Casimir bounds for Mn₈ as a pair of butterflies linked at the wing tips

Sites 1, 2, 5, 6 are Mn³⁺ (s = 2); sites 3, 4, 7, 8 are Mn⁴⁺ (s = 3/2). H = Σ J Sᵢ·Sⱼ over 12 bonds (model values, cm⁻¹):
J = 40 on 1–3, 1–4, 2–3, 2–4, 5–7, 5–8, 6–7, 6–8
J = 30 on 3–7, 4–8
J = −8 on 1–2, 5–6
Bound E₀, the lowest of its 160,000 energies, by splitting H into solvable pieces.

Bounds are rounded outwards (lower ones down, upper ones up). Gaps, the slack and its shares come from the printed numbers.

If H is a sum of pieces, E₀ is at least the sum of their lowest eigenvalues. S(A) sums the spins on the sites A, so S(A)² = Σ s(s+1) + 2Σ Sᵢ·Sⱼ. Two such spins of sizes a and b, coupled to c (written a ⊗ b → c), have S(A)·S(B) = [c(c+1) − a(a+1) − b(b+1)]/2. Images are under the 16 symmetries generated by (5 6), (3 4)(7 8), (1 2) and (1 5)(2 6)(3 7)(4 8).

Minimizing each bond, E₀ ≥ −2×8×2×2 − 8×40×(3/2)×(2 + 1) − 2×30×(3/2)×(3/2 + 1) = −1729. That would need S₃·S(1,2,7) = −2×4.5 − 3.75 = −12.75, below its minimum −9.75.

A star is a site with some of its neighbours. A linear program shares the couplings among stars:
  15 S₃·S(1,2,7) ≥ −15×(3/2)×(11/2 + 1) = −146.25; likewise S₄·S(1,2,8), S₇·S(3,5,6) and S₈·S(4,5,6)
  25 S₃·S(1,2) ≥ −25×(3/2)×(4 + 1) = −187.5; likewise S₄·S(1,2), S₇·S(5,6) and S₈·S(5,6)
  −8 S₁·S₂ ≥ −8×2×2 = −32; likewise S₅·S₆
Pairs in several pieces get their full J: 25 + 15 = 40 on 1–3; 2×15 = 30 on 3–7 (and pairs equivalent by symmetry). So E₀ ≥ −4×146.25 − 4×187.5 − 2×32 = −1399. Triangles such as S(1,2,3)² gain nothing. Bicliques such as S(1,2)·S(3,4) gain nothing.

Any state's mean energy bounds E₀ from above. A collinear state with 3, 4, 5, 6 down satisfies every bond and gives −8×120 − 2×67.5 − 2×32 = −1159. In a coupled state Sᵢ acts as gᵢS(A) (projection theorem), with g = 1 at first. Joining A to B adds the energy K times the product S(A)·S(B), where K = Σ J gᵢgⱼ over the bonds between them:
  Align S(1,2) to 4: g = 1/2, inner bonds −8×4 = −32.
  Align S(3,4) to 3: g = 1/2.
  Align S(5,6) to 4: g = 1/2, inner bonds −8×4 = −32.
  Align S(7,8) to 3: g = 1/2.
  S(5,6) with S(7,8), 4 ⊗ 3 → 1: product (2 − 20 − 12)/2 = −15, K = 4×40×(1/2)×(1/2) = 40, energy −600; g scales by (20 − 15)/2 = 5/2 and −3/2.
  S(3,4) with S(5,6,7,8), 3 ⊗ 1 → 4: product (20 − 12 − 2)/2 = 3, K = 2×30×(−3/4)×(1/2) = −22.5, energy −67.5; g scales by (12 + 3)/20 = 3/4 and 1/4.
  S(1,2) with S(3…8), 4 ⊗ 4 → 0: product (0 − 20 − 20)/2 = −20, K = 4×40×(3/8)×(1/2) = 30, energy −600.
So E₀ ≤ −2×32 − 2×600 − 67.5 = −1331.5, with S = 0.

method | certified E₀ | relative gap to −1367.30
12 bonds | ≥ −1729.0 | 26%
+ 32 stars | ≥ −1399.0 | 2.3%
+ 4 triangles | ≥ −1399.0 | 2.3%
+ 2 bicliques | ≥ −1399.0 | 2.3%
+ mixtures of S(A)², S(B)², S(A)·S(B) (0.2 s) | ≥ −1399.0 | 2.3%
SDP, ⟨O†O⟩ ≥ 0 for O linear in the spins (7 moments, <0.1 s) | ≥ −1838.9 | 34%
SDP, O quadratic (67 moments, 0.1 s) | ≥ −1368.30 | 0.073%
collinear | ≤ −1159.0 | 15%
coupled | ≤ −1331.5 | 2.6%
matrix-product state (16 multiplets kept, S = 0, 0.5 s) | ≤ −1367.30 | 0

Uncertified ⟨Sᵢ·Sⱼ⟩, averaged over images, in the matrix-product state (coupled state in brackets): 4.00 (4.00) on 1–2, −3.67 (−3.75) on 1–3, −2.13 (−1.13) on 3–7. The last split's slack, −1367.3 + 1399 = 31.7, divides among its pieces by how far their means in that state (from unrounded correlations) exceed their minima:
piece | mean | minimum | share with images
15 S₃·S(1,2,7) | −142.18 | −146.25 | 51%
25 S₃·S(1,2) | −183.64 | −187.5 | 49%
−8 S₁·S₂ | −32 | −32 | 0%